Raising a lower bound one Pauli string at a time: 12 electrons in 10 orbitals of the molecule CC1=CN=[Si]1O

The molecule C₃H₅NOSi (SMILES CC1=CN=[Si]1O, with its heavy atoms numbered from the left). Bond lengths in Å: C2–C3 1.35; N–Si 1.66; Si–O 1.61. We keep 12 electrons in 10 delocalized RHF/6-31G* orbitals, named by their main parts, and freeze the other 40. Filled in the mean field: 1 = σ(Si–O), 2 = σ(N–Si) + sp(N), 3 = p(O), 4 = π(C2–C3) + π(N–Si), 5 = σ(N–Si) − sp(N), 6 = π(C2–C3) − π(N–Si). Empty: 7 = π*(N–Si) − π*(C2–C3), 8 = σ*(N–Si) − σ*(Si–O), 9 = π*(N–Si) + π*(C2–C3), 10 = σ*(N–Si) + σ*(Si–O).

We keep only the states in which each of the orbital pairs (1, 10), (2, 8), (4, 7) and (6, 9) holds one up and one down electron. Orbitals 3 and 5 stay full. Each electron is then a qubit, which is 0 in the first orbital of its pair and 1 in the second. Qubits 1, 2, 3 and 4 are the pairs' up electrons, and 5, 6, 7 and 8 their down electrons. Leaving out states can only raise the energy, so a lower bound for these qubits is not one for the whole active space. In Pauli strings, with rounded coefficients in millihartree and without its constant or any very small terms, H is defined as the average of this sum and its image under the exchange of qubits 1 ↔ 5, 2 ↔ 6, 3 ↔ 7 and 4 ↔ 8:
49 X1 − 1237 Z1 − 119 X2 − 859 Z2 − 56 X3 − 358 Z3 + 108 X4 − 348 Z4 − 21 X1X2 − 16 Y1Y2 − 29 Z1X2 − 79 Z1Z2 + 3 X1X3 + 4 X1Z3 − 31 Z1X3 − 35 Z1Z3 − 3 X1X4 + 2 X1Z4 + 24 Z1X4 − 9 Z1Z4 + 54 X1X5 − 83 X1Z5 + 90 Z1Z5 + 27 X1X6 + 24 X1Z6 − 72 Z1X6 − 88 Z1Z6 + 8 X1X7 + 2 X1Z7 − 29 Z1X7 − 35 Z1Z7 − 5 X1X8 + 2 X1Z8 + 27 Z1X8 − 10 Z1Z8 + 32 X2X3 + 32 X2Z3 − 7 Y2Y3 + 38 Z2X3 + 26 Z2Z3 − 48 X2X4 + 17 X2Z4 + 6 Y2Y4 − 46 Z2X4 + 8 Z2Z4 + 67 X2X6 + 107 X2Z6 + 62 Z2Z6 + 48 X2X7 + 44 X2Z7 + 43 Z2X7 + 47 Z2Z7 − 69 X2X8 + 20 X2Z8 − 68 Z2X8 + 26 Z2Z8 − 3 X3X4 + 24 Y3Y4 − 7 Z3X4 − 43 Z3Z4 + 48 X3X7 + 49 X3Z7 + 28 Z3Z7 − 82 X3X8 − 15 X3Z8 − 16 Z3X8 + 4 Z3Z8 + 89 X4X8 − 21 X4Z8 + 18 Z4Z8

E₀ is the lowest eigenvalue of this H. Its energy is linear in the moments, the expectation values of Pauli strings. As H is real, we can take the state to be real, so that strings with an odd number of Y's have moment zero. We also average the state over the exchange, so that a string and its image have the same moment. Minimizing ⟨H⟩ over all values of the moments that meet a chosen set of necessary conditions is a semidefinite program, and gives a lower bound (the moment or sum-of-squares hierarchy, or bootstrap).

The conditions that we impose are:
- Box bounds: every moment is within ±1.
- The square O†O has ⟨O†O⟩ ≥ 0 for every real combination O of the operators in a chosen basis, so that their moment matrix ⟨A†B⟩ is positive semidefinite. The basis can hold 1 and any string on one or two qubits, times i if it has an odd number of Y's. Products follow from X² = Y² = Z² = 1, XY = iZ, YZ = iX and ZX = iY. A moment enters the program when it first appears in H or in a condition, so a larger basis can bring new unknowns. So we test a candidate on the known part of its matrix, leaving out the operators whose products with it are new moments.

This H is small enough to diagonalize, so we do that first. To make a trial state, we take the main kets of the exact lowest state, and optimize and round their amplitudes. This trial state, which we don't normalize, gives an upper bound. Its kets give the qubits in order, with Z = 1 on 0 and Z = −1 on 1.
ψ = 500|00000000⟩ − 58|00010001⟩ − 31|00100010⟩ + 30|00010010⟩ + 30|00100001⟩ − 18|01000100⟩ + 12|00010100⟩ + 12|01000001⟩ − 9|10001000⟩ − 9|01000010⟩ − 8|00100100⟩ + 7|01010000⟩ + 7|00000101⟩ + 6|00110011⟩ − 5|00100000⟩ − 5|01100000⟩ − 5|00000010⟩ − 5|00000110⟩ − 4|01000000⟩ − 4|01001000⟩ − 4|00000100⟩ − 4|10000100⟩ − 3|00110000⟩ − 3|00000011⟩ + 2|01010100⟩ − 2|01100010⟩ − 2|01010001⟩ + 2|01000101⟩ − 2|00010101⟩ + 2|01010101⟩ + 2|00110101⟩ + 2|01010011⟩
Its energy is U ≈ −2817.529, and its correlation energy, counted from its first ket, is 26. By the gap we mean U minus the lower bound, and by a gain or loss a rise or fall of the lower bound. We also use E₀ to judge our progress and decide when to stop.

We start with these operators in the basis:
Basis: 1, X1, iY1, Z1, X2, iY2, Z2, X3, iY3, Z3, X4, iY4, Z4, X5, iY5, Z5, X6, iY6, Z6, X7, iY7, Z7, X8, iY8, Z8
The bound is then −2830.40.

At each step we look for single operators or small groups that would rule out the current minimizer, and shortlist them, mainly by cheap estimates that use ψ. We try each candidate by solving again, and keep the one that raises the bound most per operator. Those that we show or work through are picked afterwards: the winner, and a sample that favours large gains and violations. Choices are made before rounding, and ties or very near ties are broken arbitrarily. Gains, losses and computed bounds follow from the rounded gaps, so a very small gain or loss shows as zero. Moments, matrix entries, weights and other diagnostics are each rounded from unrounded values, so they can disagree in the last digits, or show as zero when small. Numbers are computed in floating point unless they are called proved. Proved bounds are rounded outwards, and the windows between them come from the printed numbers, as do percentages. By the minimizer we mean the optimal moments, taken near their analytic centre if they aren't unique.

In tables, O combines the new operators, and perhaps some already in the basis, so that its square has a negative average at the minimizer.

Steps 1 and 2, showing only what we keep:
step | gap | add | O | ⟨O†O⟩ | in ψ | gain
1 | 12.87 | iY4Z8 | iY4 + 0.6 X4 − 0.6 iY4Z8 + 0.4 X8 | −0.14 | 0.054 | 5.99
2 | 6.88 | iX3Y7 | Z6 − Z7 − 0.9 Z3 + 0.9 Z4 − 0.4 iX3Y7 | −0.15 | 0.10 | 2.09

If a square averages to −v at the minimizer, forcing it up to zero should raise the bound by about kv²/2, where k is its stiffness. A new operator often gains more than that, since it allows other squares too. One extra solve gives the stiffness of every square: 1/k = gᵀ(∇²Φ)⁻¹g, where g is the gradient of that average with respect to the independent moments, and Φ = −μ Σ log det is the interior-point solver's barrier, summed over the blocks and scalar inequalities, at the central path's point with μ = gap/200.

Step 3. The gap is 4.79. We try 30 candidates, and show 12.
The minimizer has ⟨Y3Y8⟩ = −0.160 (−0.12 in ψ; coefficient 0 in ⟨H⟩), ⟨Z1Z7⟩ = 0.9835 and ⟨X3X7⟩ = −0.132. For O = Z1 − Z7 + 0.2 iY4X7 − 0.13 iX3Y7,
⟨O†O⟩ = 2.0569 − 2⟨Z1Z7⟩ + 0.4⟨Y3Y8⟩ + 0.26⟨X3X7⟩ = 2.0569 − 1.9670 − 0.0640 − 0.0343 = −0.0084, against 0.011 in ψ.
Adding iY4X7 would bring in 5 new moments, and give the enlarged matrix the lowest eigenvalue −0.032, whose eigenvector's square has stiffness 3100, which suggests a gain of 1.6. It gains 1.76.
Gains from other candidates: X2Z7 → 0.71; Z2Z7 → 0.73; Z2Z8 → 0.64; iY3Z4, iZ3Y4 and iY4Z7 → 1.98; iY3Z6 → 0.76; Z3Z6 → 0.73; iX3Y8 → 1.69; iY3X8 → 1.72; Z3X8 → 0.16; iX4Y7 → 1.60; Y4Y7 → 1.30.
We keep iY4X7.

The dual solution is a certificate: it writes ⟨H⟩ as the bound plus nonnegative terms, such as weighted squares. A term's slack is its value in ψ, so the slacks add up to the gap and show where the bound, or ψ, falls short. In a tight certificate, an operator's square can therefore have a large weight only if the operator nearly annihilates ψ. A certificate's split into squares isn't unique, so squares that we quote in different places can come from different splits.

Step 4. The gap is 3.03. We try 29 candidates, and show 12.
Terms with most slack, taking at most one from each block: the square of X6 + 0.95 X2 + 0.92 Z6 − 1.25 + … with weight 40 has 1.3.
(a) The minimizer has ⟨Z2Z6⟩ = 0.965 (0.995 in ψ), ⟨Z2⟩ = 0.9907, ⟨X2X6⟩ = −0.10 and ⟨Y2Y6⟩ = 0.10. For O = Z2 + Z6 + 0.2 iX2Y6 − 1.9,
⟨O†O⟩ = 5.65 + 2⟨Z2Z6⟩ − 0.4⟨Y2Y6⟩ − 7.6⟨Z2⟩ + 0.4⟨X2X6⟩ = 5.650 + 1.930 − 0.040 − 7.529 − 0.040 = −0.029, against 0.022 in ψ.
Adding iX2Y6 would bring in 9 new moments, and give eigenvalue −0.011 and stiffness 10000, so we expect 0.61. It gains 0.89.
(b) The minimizer has ⟨Y2Y6⟩ = 0.103 (0.073 in ψ; coefficient 0 in ⟨H⟩) and ⟨Z1Z6⟩ = 0.9961. For O = Z1 − Z6 − 0.1 iY2X6,
⟨O†O⟩ = 2.01 − 2⟨Z1Z6⟩ − 0.2⟨Y2Y6⟩ = 2.0100 − 1.9922 − 0.0206 = −0.0028, against 0.0068 in ψ.
Adding iY2X6 would bring in 9 new moments, and give eigenvalue −0.011 and stiffness 10000, so we expect 0.61. It gains 0.89.
Gains from other candidates: X2X6 → 0.25; X2Z6 → 0.48; iY2Z6 → 0.51; Z2X6 and iZ2Y6 → 0.52; iZ2Y6 → 0.51; Z2Z8 → 0.32; iY3X8 → 0.05; iY4Z6 → 0.34; Z4Z6 → 0.31; Y4Y8 → 0.04.
We keep iX2Y6.

Step 5. The gap is 2.135. We try 30 candidates, and show 7.
Terms with most slack: the square of Z2 + 0.96 X2 + 0.87 iY2 − 0.83 + … with weight 59 has 0.7.
The off-diagonal moments that lower the minimizer's energy most, relative to ψ, are ⟨X4X8⟩ = −0.239 (−0.227 in ψ; coefficient 89 in ⟨H⟩, counting every term with this moment), ⟨X2X7⟩ = −0.049 (−0.030 in ψ; coefficient 48 in ⟨H⟩) and ⟨X3X8⟩ = 0.129 (0.119 in ψ; coefficient −82 in ⟨H⟩).
The minimizer has ⟨Z2Z8⟩ = 0.938 (0.962 in ψ), ⟨Z2⟩ = 0.993 and ⟨Z4⟩ = 0.960. For O = Z2 + Z8 − Z2Z8 − 1,
⟨O†O⟩ = 4 + 4⟨Z2Z8⟩ − 4⟨Z4⟩ − 4⟨Z2⟩ = 4.000 + 3.752 − 3.840 − 3.972 = −0.060, against 0.010 in ψ.
Adding Z2Z8 would bring in 13 new moments, and give eigenvalue −0.015 and stiffness 2600, so we expect 0.29. It gains 0.231.
Other candidates:
add | lowest eigenvector of the enlarged matrix | eigenvalue −v | eigenvector's square in ψ | k | kv²/2 | gain
iY1X5 | 0.5 Z1 + 0.5 Z5 + 0.05 iY1X5 − 0.7 + … | −0.0021 | 0.0011 | 110000 | 0.24 | 0.282
Z1X5 | 0.8 X5 + 0.4 iY5 − 0.4 Z1X5 − 0.04 iY1 + … | −0.0017 | 0.00022 | 240000 | 0.35 | 0.234
iZ2Y6 | 0.8 iY6 + 0.5 X6 − 0.3 iZ2Y6 + 0.1 X2 + … | −0.0013 | 0.00076 | 72000 | 0.061 | 0.077
iZ2Y8 | 0.8 iY8 + 0.5 X8 − 0.3 iZ2Y8 + 0.08 Z2 + … | −0.0053 | 0.0012 | 22000 | 0.31 | 0.318
iX4Y8 | 0.6 Z4 + 0.4 Z8 − 0.4 Z3 + 0.2 iX4Y8 + … | −0.014 | 0.0091 | 2000 | 0.20 | 0.286
iY4X8 | 0.5 Z4 + 0.5 Z8 − 0.3 Z3 + 0.2 iY4X8 + … | −0.013 | 0.010 | 1900 | 0.16 | 0.215
We keep iZ2Y8.

Step 6. The gap is 1.817. We try 31 candidates, and show 7.
The minimizer has ⟨X4X8⟩ = −0.239 (−0.227 in ψ; coefficient 89 in ⟨H⟩), ⟨X3X8⟩ = 0.128 (0.119 in ψ; coefficient −82 in ⟨H⟩), ⟨Z1Z8⟩ = 0.9668 and ⟨X3X4⟩ = −0.04. For O = Z4 − 0.96 Z5 + 0.23 iY4X8 − 0.1 iY4X7,
⟨O†O⟩ = 1.9845 − 1.92⟨Z1Z8⟩ + 0.46⟨X4X8⟩ − 0.2⟨X3X8⟩ − 0.046⟨X3X4⟩ = 1.9845 − 1.8563 − 0.1099 − 0.0256 + 0.0018 = −0.0055, against 0.0066 in ψ.
Adding iY4X8 would bring in 8 new moments, and give eigenvalue −0.014 and stiffness 1900, so we expect 0.19. It gains 0.179.
Other candidates:
add | eigenvector | −v | in ψ | k | kv²/2 | gain
iX1Y5 | 0.5 Z5 + 0.5 Z1 + 0.05 iX1Y5 − 0.7 + … | −0.0020 | 0.0012 | 110000 | 0.22 | 0.281
iX2Y7 | 0.7 Z7 + 0.4 Z2 − 0.4 Z5 + 0.06 iX2Y7 + … | −0.0029 | 0.0028 | 31000 | 0.13 | 0.291
iX3Y4, iY3X4, iY3X8 | 0.6 iY3X4 − 0.6 iX3Y4 + 0.4 Z3 − 0.4 Z4 + … | −0.015 | 0.0014 | 4900 | 0.55 | 0.524
iZ3Y4 | 0.6 X4 + 0.5 iZ3Y4 + 0.4 iY4 − 0.4 iY4Z8 + … | −0.0079 | 0.0058 | 4700 | 0.15 | 0.223
X4Z5 | 0.7 iY4 + 0.7 X4Z5 − 0.2 iY8 + 0.09 iY7 + … | −0.0050 | 0.0015 | 2500 | 0.031 | 0.022
iX4Y8 | 0.6 Z4 + 0.5 Z8 − 0.3 Z3 + 0.3 iX4Y8 + … | −0.015 | 0.0061 | 2000 | 0.23 | 0.219
We keep iX2Y7.

Step 7. The gap is 1.526. We try 30 candidates, and show 6.
Terms with most slack: the square of X2 + 0.95 iY2 − 0.7 Z5 + 0.64 Z2 + … with weight 82 has 0.43.
The minimizer has ⟨Z1Z5⟩ = 0.9954 (1.000 in ψ), ⟨X1X5⟩ = −0.049 (−0.035 in ψ; coefficient 54 in ⟨H⟩), ⟨Y1Y5⟩ = 0.049 (0.035 in ψ; coefficient 0 in ⟨H⟩) and ⟨Z1⟩ = 0.9986. For O = Z1 + Z5 + 0.1 iX1Y5 − 2,
⟨O†O⟩ = 6.01 + 2⟨Z1Z5⟩ − 0.2⟨Y1Y5⟩ − 8⟨Z1⟩ + 0.2⟨X1X5⟩ = 6.0100 + 1.9908 − 0.0098 − 7.9888 − 0.0098 = −0.0076, against 0.0015 in ψ.
Adding iX1Y5 would bring in 12 new moments, and give eigenvalue −0.0020 and stiffness 120000, so we expect 0.24. It gains 0.270.
Gains from other candidates: iY1X5 → 0.270; Z2Z6 → 0.168; X2X7 → 0.014; Y2Y7 → 0.022; iZ7Y8 → 0.209.
We keep iX1Y5.

Step 8. The gap is 1.256. We try 29 candidates, and show 8.
Off the diagonal, the energy is lowered most by ⟨X4X8⟩ = −0.238 (−0.227 in ψ; coefficient 89 in ⟨H⟩), ⟨X3X8⟩ = 0.129 (0.119 in ψ; coefficient −82 in ⟨H⟩), ⟨X2X3⟩ = −0.024 (−0.013 in ψ; coefficient 32 in ⟨H⟩) and ⟨X2⟩ = −0.0103 (−0.0131 in ψ; coefficient −119 in ⟨H⟩).
add | eigenvector | −v | in ψ | k | kv²/2 | gain
iZ1Y2, iY2Z6 | 0.6 X2 + 0.5 iY2 + 0.5 iZ1Y2 − 0.3 iY2Z6 + … | −0.0019 | 0.0011 | 140000 | 0.25 | 0.195
iY2Z6 | 0.8 iY2 + 0.5 X2 − 0.3 iY2Z6 + 0.1 X6 + … | −0.0011 | 0.00055 | 260000 | 0.16 | 0.128
Z2Z6 | 0.5 Z2 − 0.5 Z2Z6 + 0.5 Z6 − 0.5 + … | −0.0053 | 0.00054 | 26000 | 0.37 | 0.173
X2X7 | 0.5 iY4Z8 − 0.5 iX2Y7 − 0.5 iY4 − 0.5 X2X7 + … | −0.038 | 0.014 | 24 | 0.017 | 0.013
Y2Y7 | 0.5 iX2Y7 − 0.5 Y2Y7 − 0.5 iY4Z8 + 0.5 iY4 + … | −0.044 | 0.0089 | 24 | 0.023 | 0.022
iX2Y8 | 0.6 Z2 − 0.3 Z5 − 0.05 iX2Y8 − 0.3 + … | −0.0017 | 0.0014 | 62000 | 0.090 | 0.165
iY7Z8 | 0.7 X7 + 0.5 iY7 + 0.3 iY4 + 0.1 iY7Z8 + … | −0.0015 | 0.0022 | 71000 | 0.080 | 0.129
iZ7Y8 | 0.8 X8 + 0.4 iY8 + 0.3 iZ7Y8 − 0.2 iY4Z8 + … | −0.0030 | 0.0034 | 20000 | 0.090 | 0.209
We keep iZ7Y8. The new certificate has iZ7Y8 in the square of X8 + 0.94 iY8 + 0.14 X7 + 0.14 iZ7Y8 + 0.27 + …, with weight 101, and its cross terms with iZ7Y8 supply 4.1 of the coefficient 24 of ⟨Y3Y4⟩ in ⟨H⟩.

Step 9. The gap is 1.047. We try 29 candidates, and show 9.
Terms with most slack: the square of X2 + 0.97 iY2 + 0.48 Z2 − 0.69 + … with weight 176 has 0.37.
add | eigenvector | −v | in ψ | k | kv²/2 | gain
X2X6 | 0.7 iX2Y6 + 0.7 X2X6 + 0.2 iY4Z8 − 0.2 iY4 + … | −0.030 | 0.026 | 32 | 0.014 | 0.146
Y2Y6 | 0.7 iX2Y6 − 0.7 Y2Y6 + 0.2 iY4Z8 − 0.2 iY4 + … | −0.029 | 0.027 | 32 | 0.013 | 0.108
Z2Z6 | 0.5 Z2 − 0.5 Z2Z6 + 0.5 Z6 − 0.5 + … | −0.0050 | 0.00058 | 25000 | 0.31 | 0.163
X2X7 | 0.5 iY4Z8 − 0.5 iX2Y7 − 0.5 iY4 − 0.5 X2X7 + … | −0.040 | 0.014 | 15 | 0.012 | 0.010
Y2Y7 | 0.5 iX2Y7 − 0.5 Y2Y7 − 0.5 iY4Z8 + 0.5 iY4 + … | −0.045 | 0.010 | 16 | 0.016 | 0.012
iX2Y8 | 0.7 Z2 − 0.3 Z5 − 0.05 iX2Y8 − 0.3 + … | −0.0018 | 0.0013 | 35000 | 0.057 | 0.166
Y3Y7 | 0.5 iX3Y7 − 0.5 Y3Y7 + 0.4 iZ2Y8 + 0.3 iY4Z8 + … | −0.015 | 0.0092 | 68 | 0.008 | 0.014
iZ5Y8 | 0.7 X8 + 0.6 iZ5Y8 − 0.1 iZ2Y8 − 0.1 iY4Z8 + … | −0.0027 | 0.0012 | 7700 | 0.028 | 0.031
iY6X7 | 0.6 Z7 − 0.3 iY3 + 0.023 iY6X7 − 0.5 + … | −0.00049 | 0.0011 | 300000 | 0.036 | 0.053
We keep iX2Y8.

Step 10. The gap is 0.881. We try 29 candidates, and show 9.
Off the diagonal, the energy is lowered most by ⟨X3X8⟩ = 0.127 (0.119 in ψ; coefficient −82 in ⟨H⟩), ⟨X4X8⟩ = −0.233 (−0.227 in ψ; coefficient 89 in ⟨H⟩), ⟨X2⟩ = −0.0104 (−0.0131 in ψ; coefficient −119 in ⟨H⟩) and ⟨X1Z5⟩ = 0.004 (0.000 in ψ; coefficient −83 in ⟨H⟩).
add | eigenvector | −v | in ψ | k | kv²/2 | gain
X1X5 | 0.7 iX1Y5 + 0.7 X1X5 + 0.1 iX2Y6 − 0.07 iX2Y8 + … | −0.031 | 0.030 | 32 | 0.015 | 0.059
Y1Y5 | 0.7 iX1Y5 − 0.7 Y1Y5 + 0.1 iX2Y6 − 0.07 iX2Y8 + … | −0.031 | 0.030 | 32 | 0.015 | 0.064
X2Z6, iY2Z6 | 0.5 iY2 − 0.5 iY2Z6 + 0.5 X2 − 0.5 X2Z6 + … | −0.0019 | 0.00015 | 18000 | 0.032 | 0.026
Y2Y6 | 0.7 iX2Y6 − 0.7 Y2Y6 + 0.1 iX1Y5 + 0.09 Z2 + … | −0.021 | 0.024 | 30 | 0.007 | 0.038
X3X7 | 0.6 iZ2Y8 + 0.5 iX3Y7 + 0.5 X3X7 − 0.4 iY8 + … | −0.014 | 0.0078 | 33 | 0.003 | 0.006
Y3Y7 | 0.6 iZ2Y8 + 0.5 iX3Y7 − 0.5 Y3Y7 − 0.3 iY8 + … | −0.016 | 0.0078 | 31 | 0.004 | 0.007
Y4Y8 | 0.5 Z4 − 0.4 Z3 + 0.4 Z8 + 0.2 Y4Y8 + … | −0.010 | 0.0022 | 1300 | 0.065 | 0.100
X7Z8 | 0.6 X8 + 0.5 iZ7Y8 − 0.4 iY7 − 0.3 X7Z8 + … | −0.0025 | 0.0017 | 10000 | 0.031 | 0.041
iY7Z8 | 0.5 X8 + 0.5 iZ7Y8 + 0.4 X7 + 0.4 iY7Z8 + … | −0.0035 | 0.0016 | 10000 | 0.061 | 0.101
We keep iY7Z8.

Step 11. The gap is 0.780. We try 29 candidates, and show 10.
(a) The minimizer has ⟨Y1Y2X5X6⟩ = −0.21 (0.00 in ψ; coefficient 0 in ⟨H⟩) and ⟨Z2⟩ = 0.994. For O = X2X6 + iX2Y6 + 0.2 iX1Y5,
⟨O†O⟩ = 2.04 − 2⟨Z2⟩ + 0.4⟨Y1Y2X5X6⟩ = 2.040 − 1.988 − 0.084 = −0.032, against 0.051 in ψ.
Adding X2X6 would bring in 6 new moments, and give eigenvalue −0.027 and stiffness 10, so we expect 0.004. It gains 0.063.
(b) The minimizer has ⟨Z1⟩ = 0.999. For O = iX1Y5 − Y1Y5 + 0.2 iX2Y6,
⟨O†O⟩ = 2.04 − 2⟨Z1⟩ + 0.4⟨Y1Y2X5X6⟩ = 2.040 − 1.998 − 0.084 = −0.042, against 0.042 in ψ.
Adding Y1Y5 would bring in 6 new moments, and give eigenvalue −0.031 and stiffness 31, so we expect 0.015. It gains 0.062.
Gains from other candidates: X1X5 → 0.058; iZ1Y8 → 0.021; iY2X3, iX6Y8 and Y6Y8 → 0.059; X2Z6 and iY2Z6 → 0.021; Z2Z6 → 0.030; Y4Y7 → 0.028; Y4Y8 → 0.045; iZ5Y8 → 0.018.
We keep X2X6.

Step 12. The gap is 0.717. We try 29 candidates, and show 11.
Terms with most slack: the square of X2 + 0.95 iY2 + 0.6 Z2 − 0.87 + … with weight 136 has 0.25.
(a) The minimizer has ⟨X1X2Y5Y8⟩ = 0.22 (0.00 in ψ; coefficient 0 in ⟨H⟩) and ⟨Z1⟩ = 0.999. For O = X1X5 + iX1Y5 − 0.2 iX2Y8,
⟨O†O⟩ = 2.04 − 2⟨Z1⟩ − 0.4⟨X1X2Y5Y8⟩ = 2.040 − 1.998 − 0.088 = −0.046, against 0.042 in ψ.
Adding X1X5 would bring in 7 new moments, and give eigenvalue −0.040 and stiffness 18, so we expect 0.014. It gains 0.050.
(b) For O = iX1Y5 − Y1Y5 − 0.2 iX2Y8,
⟨O†O⟩ = 2.04 − 2⟨Z1⟩ − 0.4⟨X1X2Y5Y8⟩ = 2.040 − 1.998 − 0.088 = −0.046, against 0.042 in ψ.
Adding Y1Y5 would bring in 7 new moments, and give eigenvalue −0.040 and stiffness 18, so we expect 0.014. It gains 0.054.
Gains from other candidates: iY1X5, iY4X6 and Y4Y6 → 0.034; X2Z6 and iY2Z6 → 0.027; iY2X6 and Y2Y6 → 0.038; Z2X6 and iZ2Y6 → 0.030; Z2Z6 → 0.026; Y3Y7 → 0.011; iY4Z5 → 0.013; X4Z8 → 0.014; Y4Y8 → 0.046.
We keep Y1Y5. The new certificate has Y1Y5 in the square of X1 + 0.99 iY1 − 0.26 iX1Y5 + 0.26 Y1Y5 + …, with weight 276.

Step 13. The gap is 0.663. We try 29 candidates, and show 9.
add | eigenvector | −v | in ψ | k | kv²/2 | gain
Z1Z8 | 0.5 Z1 − 0.5 Z8 + 0.5 Z1Z8 − 0.5 + … | −0.0026 | 0.00030 | 6000 | 0.020 | 0.013
iY2X6 | 0.6 X2X6 + 0.4 Z2 + 0.3 iY2X6 + 0.3 Z6 + … | −0.00073 | 0.00058 | 100000 | 0.027 | 0.026
Z2Z6 | 0.5 Z2 − 0.5 Z2Z6 + 0.5 Z6 − 0.5 + … | −0.0018 | 0.00015 | 31000 | 0.050 | 0.035
Y2Y8 | 0.6 iX2Y8 − 0.5 Y2Y8 − 0.3 iY3 − 0.3 X3 + … | −0.014 | 0.011 | 14 | 0.001 | 0.015
Y3Y7 | 0.5 iZ2Y8 + 0.5 iX3Y7 − 0.5 Y3Y7 − 0.3 iZ7Y8 + … | −0.011 | 0.0066 | 40 | 0.002 | 0.008
Y4Y7 | 0.5 iY4X7 − 0.5 Y4Y7 + 0.4 iZ2Y8 − 0.3 iY8 + … | −0.018 | 0.011 | 20 | 0.003 | 0.031
iX4Y8 | 0.6 Z4 − 0.4 Z5 − 0.4 Z1 + 0.2 iX4Y8 + … | −0.0046 | 0.0019 | 2500 | 0.026 | 0.041
Y4Y8 | 0.4 Z3 − 0.4 Z4 + 0.4 Z7 − 0.2 Y4Y8 + … | −0.0045 | 0.0020 | 1700 | 0.017 | 0.045
iY6X7 | 0.6 Z7 − 0.3 iY3 + 0.023 iY6X7 − 0.3 + … | −0.00047 | 0.00091 | 290000 | 0.032 | 0.029
We keep Y4Y8.

Step 14. The gap is 0.618. We try 29 candidates, and show 6.
Off the diagonal, the energy is lowered most by ⟨X3X8⟩ = 0.125 (0.119 in ψ; coefficient −82 in ⟨H⟩), ⟨X2⟩ = −0.0105 (−0.0131 in ψ; coefficient −119 in ⟨H⟩), ⟨X4X8⟩ = −0.2307 (−0.2273 in ψ; coefficient 89 in ⟨H⟩) and ⟨X1Z5⟩ = 0.004 (0.000 in ψ; coefficient −83 in ⟨H⟩).
add | eigenvector | −v | in ψ | k | kv²/2 | gain
iZ1Y4 | 0.6 iZ1Y4 + 0.5 X8 + 0.4 iY8 + 0.3 X4 + … | −0.0059 | 0.0010 | 1100 | 0.019 | 0.018
iZ2Y6 | 0.7 iY6 + 0.5 X6 + 0.3 iY8 − 0.3 iZ2Y6 + … | −0.00054 | 0.00040 | 100000 | 0.015 | 0.036
Z2Z8 | 0.5 Z2 + 0.4 Z8 − 0.4 Z2Z8 − 0.5 + … | −0.00089 | 0.00015 | 32000 | 0.013 | 0.013
Y4Y7 | 0.4 X2 + 0.4 iY4X7 + 0.4 iY2 − 0.4 Y4Y7 + … | −0.0081 | 0.0040 | 210 | 0.007 | 0.028
iZ4Y7 | 0.5 X7 + 0.4 iY7 − 0.4 X4 − 0.2 iZ4Y7 + … | −0.00064 | 0.00043 | 100000 | 0.020 | 0.030
iX4Y8 | 0.4 Z5 + 0.4 Z1 − 0.4 iX4Y8 − 0.4 Z4 + … | −0.0070 | 0.0025 | 630 | 0.015 | 0.031
We keep iZ2Y6.

Steps 15 to 18, showing only what we keep:
step | gap | add | O | ⟨O†O⟩ | in ψ | gain
15 | 0.582 | iX6Y7 | (no short one found with round coefficients and a sizeable violation) | – | – | 0.031
16 | 0.551 | Y7Y8 | X2X6 + iX2Y6 + 0.2 Y7Y8 + 0.1 Z2 | −0.014 | 0.045 | 0.030
17 | 0.521 | iX4Y8 | Z1 + 0.9 Y4Y8 − 0.82 iX4Y8 + 0.1 Y7Y8 − 1.2 | −0.011 | 0.0077 | 0.027
18 | 0.494 | Y3Y7 | iX3Y7 − Y3Y7 + 0.13 Z3 − 0.1 iX2Y8 − 0.1 Y7Y8 + 0.06 iY4X7 | −0.0092 | 0.015 | 0.022

With 18 operators added, the bound is −2818.001 and the gap is 0.472. We stop here, because little is left to gain in this way.

To see which of the first 17 choices still matter, we take each out of the final basis in turn:
operators | gain when added | loss if removed now
iY4Z8 | 5.99 | 0.170
iX3Y7 | 2.09 | 0.225
iY4X7 | 1.76 | 0.543
iX2Y6 | 0.89 | 0.175
iZ2Y8 | 0.318 | 0.022
iX2Y7 | 0.291 | 0.184
iX1Y5 | 0.270 | 0.137
iZ7Y8 | 0.209 | 0.058
iX2Y8 | 0.166 | 0.051
iY7Z8 | 0.101 | 0.044
X2X6 | 0.063 | 0.027
Y1Y5 | 0.054 | 0.063
Y4Y8 | 0.045 | 0.021
iZ2Y6 | 0.036 | 0.028
iX6Y7 | 0.031 | 0.058
Y7Y8 | 0.030 | 0.035
iX4Y8 | 0.027 | 0.031

The sum-of-squares certificate for the conditions that we chose, rounded to rational numbers and verified in exact arithmetic, proves E₀ ≥ −2818.001. These are some of its main squares:
weight | operator | slack
404 | X1 + iY1 − 0.19 iX1Y5 + 0.18 Y1Y5 + … | 0.069
226 | X2 + 0.98 iY2 + 0.32 Z2 − 0.43 + … | 0.129
167 | X8 + 0.86 iY8 + 0.27 iY4 + 0.26 X4 + … | 0.059
145 | iY6 + 0.89 X6 − 0.14 iX2Y6 − 0.13 X2X6 + … | 0.047
134 | iY5 + X5 − 0.12 iX1Y5 + 0.13 + … | 0.021
73 | Z7 + 0.63 iY7 + 0.63 X7 − 0.93 + … | 0.062
To see why X1 and iY1 go together, note that X1|00000000⟩ = −iY1|00000000⟩. So this ket of ψ is annihilated by X1 + iY1. Its square averages to 0.002 in ψ, against 1.0 for X1 alone.
Note that X2|00000000⟩ = −iY2|00000000⟩. So this ket of ψ is annihilated by X2 + iY2. Its square averages to 0.010 in ψ, against 1.0 for X2 alone.
Note that X8|00000000⟩ = −iY8|00000000⟩. So this ket of ψ is annihilated by X8 + iY8. Its square averages to 0.070 in ψ, against 1.0 for X8 alone.

With the trial state, we have proved −2818.001 ≤ E₀ ≤ −2817.528, a window of 0.473, or 1.8% of ψ's correlation energy. Our earlier diagonalization gave E₀ ≈ −2817.862, so the lower bound is off by 0.139 and the upper by 0.334.